The bottom of a frustrated band on an infinite decorated chain of three sites per cell

The operator cᵢ† puts a particle on site i. H is the sum of h over all shifts of the site numbers by multiples of 3. Enclose the lowest one-particle energy E₀ for
  (a) h = (c₁†c₂ − c₁†c₃ + c₂†c₄ − c₂†c₆ − c₃†c₅ + h.c.) + c₁†c₁ − c₂†c₂ − c₃†c₃
  (b) h = (−2c₁†c₂ + c₁†c₃ + c₂†c₄ − 2c₂†c₆ + c₃†c₅ + h.c.) − c₁†c₁
  (c) h = (c₁†c₂ + c₁†c₃ + c₂†c₄ + c₂†c₆ + c₃†c₅ + h.c.)
  (d) h = (−c₁†c₂ − 2c₁†c₃ − c₂†c₄ + c₂†c₆ − c₃†c₅ + h.c.) + 2c₁†c₁ + c₂†c₂ + c₃†c₃

Bounds, including intermediate ones, are rounded outwards (lower ones down, upper ones up). Percentages come from the rounded numbers as printed.

(a) For amplitudes that gain a phase z = exp(ik) per cell, H becomes
  [1, 1 + z⁻¹, −1]
  [1 + z, −1, −z − z⁻¹]
  [−1, −z⁻¹ − z, −1]
Making every hopping negative can only lower E₀, as replacing ψ by |ψ| shows. The least ratio Hψ/ψ of any positive ψ is then a lower bound (Barta). With all hoppings negative and z = 1, (4, 7, 6) goes to (−16, −27, −24), so E₀ ≥ −4.

With the true signs, and x = cos k in [−1, 1], the leading minors of H + 3.2 are
  4.2
  −2x + 7.24 ≥ 5.24, least at x = 1
  −12.8x² − 0.4x + 13.728 ≥ 0.528, least at x = 1
The last is never negative and the others are positive, so by Sylvester's criterion E₀ ≥ −3.2. But det(H + 3.1) = −12.4x² − 0.2x + 11.781 is −0.819 at x = 1, so a level lies below −3.1.

Hence −3.2 ≤ E₀ ≤ −3.1, a gap of 3.6% of the upper bound's depth below the spectrum's mean (at −1/3). Numerically (uncertified) E₀ ≈ −3.1623, so the upper bound has 62% of the slack.

(b) Now H(z) is
  [−1, −2 + z⁻¹, 1]
  [−2 + z, 0, −2z + z⁻¹]
  [1, −2z⁻¹ + z, 0]
With all hoppings negative and z = 1, (8, 9, 7) goes to (−42, −45, −35), so E₀ ≥ −21/4 = −5.25.

With the true signs, the leading minors of H + 4.5 are
  3.5
  4x + 10.75 ≥ 6.75, least at x = −1
  32x² + 22x + 6.375 ≥ 2.5937, least at x ≈ −0.344
So E₀ ≥ −4.5. But det(H + 4.4) = 31.2x² + 21.6x + 2.824 is −0.848 at x = −0.3, so a level lies below −4.4.

Hence −4.5 ≤ E₀ ≤ −4.4, a gap of 2.5% of the upper bound's depth below the spectrum's mean (at −1/3). Numerically E₀ ≈ −4.4268, so the lower bound has 73% of the slack.

(c) Now H(z) is
  [0, 1 + z⁻¹, 1]
  [1 + z, 0, z + z⁻¹]
  [1, z⁻¹ + z, 0]
With all hoppings negative and z = 1, (5, 6, 5) goes to (−17, −20, −17), so E₀ ≥ −17/5 = −3.4.

With the true signs, the leading minors of H + 2.4 are
  2.4
  −2x + 3.76 ≥ 1.76, least at x = 1
  −5.6x² − 0.8x + 6.624 ≥ 0.224, least at x = 1
So E₀ ≥ −2.4. But det(H + 2.3) = −5.2x² − 0.6x + 5.267 is −0.533 at x = 1, so a level lies below −2.3.

Hence −2.4 ≤ E₀ ≤ −2.3, a gap of 4.3% of the upper bound's depth below the spectrum's mean (at 0). Numerically E₀ ≈ −2.3723, so the upper bound has 72% of the slack.

(d) Now H(z) is
  [2, −1 − z⁻¹, −2]
  [−1 − z, 1, z − z⁻¹]
  [−2, z⁻¹ − z, 1]
With all hoppings negative and z = 1, (6, 7, 7) goes to (−16, −19, −19), so E₀ ≥ −19/7 ≥ −2.72.

With the true signs, the leading minors of H + 1.6 are
  3.6
  −2x + 7.36 ≥ 5.36, least at x = 1
  6.4x² − 5.2x + 2.336 ≥ 1.2797, least at x ≈ 0.406
So E₀ ≥ −1.6. But det(H + 1.5) = 6x² − 5x + 0.875 is −0.165 at x = 0.4, so a level lies below −1.5.

Hence −1.6 ≤ E₀ ≤ −1.5, a gap of 3.5% of the upper bound's depth below the spectrum's mean (at 4/3). Numerically E₀ ≈ −1.5122, so the lower bound has 88% of the slack.